Sums of squares for a spin-½ chain of period two with XZX, ZXX and Z terms

Each cell n ∈ ℤ has two spins ½, with Pauli matrices (Xₙ, Yₙ, Zₙ) and (X′ₙ, Y′ₙ, Z′ₙ), and

H = Σₙ [X′ₙZₙ₊₁X′ₙ₊₁ − ZₙX′ₙXₙ₊₁ − 0.5 Zₙ].

Bound the ground-state energy per cell, e, by writing H as a constant plus squares.

Bounds are rounded outwards (lower ones down, upper ones up), but values after ≈ are rounded to the nearest. Gaps come from the printed numbers.

Term by term, e ≥ −2.5. Anticommuting terms do better: (X′₁Z₂X′₂ − Z₁X′₁X₂)² = 2, which leaves −0.5Z₁, so e ≥ −0.5 − √2 ≥ −1.915.

A square A†A has a nonnegative mean, and a Pauli string's lies in [−1, 1]. Write ≃ for equality once summed over translates.
A = 7 − 2Z₂ − 4Z₁X′₁X₂ + 4X′₁Z₂X′₂ has A†A = 85 − 28Z₂ − 16X′₁X′₂ − 56Z₁X′₁X₂ + 56X′₁Z₂X′₂ ≃ 85 − 28Z₁ − 16X′₁X′₂ − 56Z₁X′₁X₂ + 56X′₁Z₂X′₂.
The summand of H is then ≃ (1/56) A†A − 85/56 + (2/7) X′₁X′₂, so e ≥ −85/56 − 2/7 = −101/56 ≈ −1.8036.

Matrix-product states of bond dimension χ give e ≤ −1.765113 (χ = 2) and −1.765119 (χ = 4 to 32). The best product state found has −1.742497, which puts the correlation energy at about 0.022622. Gaps to −1.765119 below are fractions of that.

A semidefinite program finds the best squares built from all strings, of limited length, in a window of sites (ordered 1, 1′, 2, …), with leftover terms of H bounded by their size:

most factors | most sites spanned | window | strings | e ≥ | gap | time
1 | 1 | 4 | 13 | −2.5 | 32× | 0.02 s
1 | 1 | 12 | 37 | −2.5 | 32× | 0.02 s
2 | 2 | 4 | 40 | −1.803 | 167% | 0.03 s
2 | 2 | 10 | 112 | −1.7728 | 34% | 0.05 s
2 | 3 | 6 | 100 | −1.7674 | 10% | 0.06 s
3 | 3 | 4 | 112 | −1.803 | 167% | 0.04 s
3 | 3 | 6 | 208 | −1.7673 | 9.6% | 0.09 s
2 | 3 | 10 | 184 | −1.76532 | 0.89% | 0.1 s
3 | 3 | 8 | 304 | −1.76530 | 0.80% | 0.2 s
3 | 3 | 12 | 496 | −1.765129 | 0.044% | 0.7 s
3 | 4 | 6 | 397 | −1.7673 | 9.6% | 0.2 s
4 | 4 | 6 | 640 | −1.7673 | 9.6% | 0.5 s
4 | 4 | 8 | 1024 | −1.76530 | 0.80% | 2 s

So −1.765129 ≤ e ≤ −1.765119. The lower bound comes from the row (3, 3, 12), by a separate certificate that is not printed.

uncertified mean | best row's optimum | trial state
X′ₙZₙ₊₁X′ₙ₊₁ | −0.882 | −0.882
ZₙX′ₙXₙ₊₁ | 0.442 | 0.442
Zₙ | 0.882 | 0.882
X′ₙX′ₙ₊₁ | −1.000 | −1.000